Bounds on BeHeH⁵⁺ (line with spacings R and 2R, R = 1 bohr) carried over from other molecules

Two electrons move in the continuum around fixed nuclei: H, He and Be lie on a line in that order, with spacings R and 2R, where R = 1. In atomic units Ĥ = h₁ + h₂ + 1/r₁₂, with h = −∇²/2 − 1/r_H − 2/r_He − 4/r_Be. Energies omit the nuclear repulsion, 2/1 + 8/2 + 4/3 ≈ 7.333. The point group is C∞v, of whose rotations about the z axis only multiples of 45° are used to sort the states. How well do certified results for other charges and sizes bound the energy E of its lowest singlet and triplet, with no new integral?

Bounds are rounded outwards (lower ones down, upper ones up), with L/κ and its weighted sum rounded down. Percentages come from the printed numbers.

Let another molecule have the certified lower bound L, and fit on some of these centres when enlarged κ times. Scaling gives κT − ΣZ/r + 1/r₁₂ ≥ L/κ with its charges Z, where T is the kinetic energy. From a library of solved molecules of comparable charge and size, a linear program picks some, with weights w that use no more repulsion than Ĥ has (Σw ≤ 1), and leave a share t = 1 − Σwκ ≥ 0 of T. If charges totalling z are still missing, they and tT are bounded like a hydrogenic atom, which costs z²/t for singlets and 5z²/(8t) for triplets. Then E is at least Σ wL/κ less that cost. Each row names a molecule, its charges and the centres that it is put on, and κ is the first two centres' distance here over that in the molecule (rounded up if irrational).

singlets of diatomics | L | κ | Z at H | Z at He | Z at Be | L/κ | w
LiHe³⁺ (3, 2) on Be, He | −8.620 | 2/3 = 2/3 | 0 | 2 | 3 | −12.930 | 0.375
BeLi⁵⁺ (4, 3) on Be, He | −16.677 | 2/2 = 1 | 0 | 3 | 4 | −16.677 | 0.3125
BLi⁶⁺ (5, 3) on Be, H | −24.434 | 3/2.5 = 1.2 | 3 | 0 | 5 | −20.362 | 0.125
B₂⁸⁺ (5, 5) on H, Be | −29.508 | 3/2 = 1.5 | 5 | 0 | 5 | −19.672 | 0.125
CB⁹⁺ (6, 5) on Be, He | −40.480 | 2/1.25 = 1.6 | 0 | 5 | 6 | −25.300 | 0.0625
weighted sum |  | 1 | 1 | 2 | 4 | −16.6459 | 1

No charge is missing, so E ≥ −16.6459.

singlets of up to three centres | L | κ | Z at H | Z at He | Z at Be | L/κ | w
BeHe₂⁶⁺ (2, 2, 4) on H, He, Be | −17.006 | 1/1 = 1 | 2 | 2 | 4 | −17.006 | 0.5
BeHe⁴⁺ (4, 2) on Be, He | −15.664 | 2/2 = 1 | 0 | 2 | 4 | −15.664 | 0.5
weighted sum |  | 1 | 1 | 2 | 4 | −16.3350 | 1

No charge is missing, so E ≥ −16.3350. From above, the library's best singlet trial function for this shape, that of BeLiH⁶⁺ (3, 1, 4) on H, He, Be, with κ = 1, has T ≤ 13.621, 1/r₁₂ ≤ 2.186 and Σ1/r ≥ 0.671 at H, 1.009 at He and 7.362 at Be, so E ≤ 13.621 + (2.186 − 0.671 − 2·1.009 − 4·7.362) ≤ −16.330.

triplets of diatomics | L | κ | Z at H | Z at He | Z at Be | L/κ | w
LiHe³⁺ (3, 2) on Be, He | −7.841 | 2/3 = 2/3 | 0 | 2 | 3 | −11.762 | 0.25
BeLi⁵⁺ (4, 3) on Be, He | −14.909 | 2/2.5 = 0.8 | 0 | 3 | 4 | −18.637 | 1/48
BeLi⁵⁺ (4, 3) on Be, He | −15.518 | 2/2 = 1 | 0 | 3 | 4 | −15.518 | 23/48
BLi⁶⁺ (5, 3) on Be, H | −19.815 | 3/2.5 = 1.2 | 3 | 0 | 5 | −16.513 | 0.125
B₂⁸⁺ (5, 5) on H, Be | −29.508 | 3/2 = 1.5 | 5 | 0 | 5 | −19.672 | 0.125
weighted sum |  | 1 | 1 | 2 | 4 | −15.2877 | 1

No charge is missing, so E ≥ −15.2877.

triplets of up to three centres | L | κ | Z at H | Z at He | Z at Be | L/κ | w
BeHe₂⁶⁺ (2, 2, 4) on H, He, Be | −15.348 | 1/1 = 1 | 2 | 2 | 4 | −15.348 | 0.5
BeHe⁴⁺ (4, 2) on Be, He | −12.552 | 2/2 = 1 | 0 | 2 | 4 | −12.552 | 0.5
weighted sum |  | 1 | 1 | 2 | 4 | −13.9500 | 1

No charge is missing, so E ≥ −13.9500. From above, the library's best triplet trial function for this shape, that of BLiH⁷⁺ (1, 3, 5) on H, He, Be, with κ = 1.25, has T ≤ 17.157, 1/r₁₂ ≤ 0.639 and Σ1/r ≥ 1.653 at H, 3.654 at He and 5.641 at Be, so E ≤ 17.157/1.25² + (0.639 − 1.653 − 2·3.654 − 4·5.641)/1.25 ≤ −13.728.

Solving this system directly shows the losses. In brackets is each bound's distance from the direct upper bound, relative to the ionization energy (the ion's ground energy, from a separate trial function, less this level's upper bound: −9.337 + 16.333 = 6.996 for ¹Σ⁺, −9.337 + 13.808 = 4.471 for ³Σ⁺):

spin | direct enclosure | direct, without electron repulsion | carried lower bounds | carried upper bound
singlet | [−16.3339143, −16.3338924] | −18.684 (34%) | −16.6459 (4.5%), −16.3350 (0.016%) | −16.330 (0.056%)
triplet | [−13.8086280, −13.8085629] | −14.336 (12%) | −15.2877 (33%), −13.9500 (3.2%) | −13.728 (1.8%)

The carried bounds alone put the triplet at least 2.3800 above the singlet.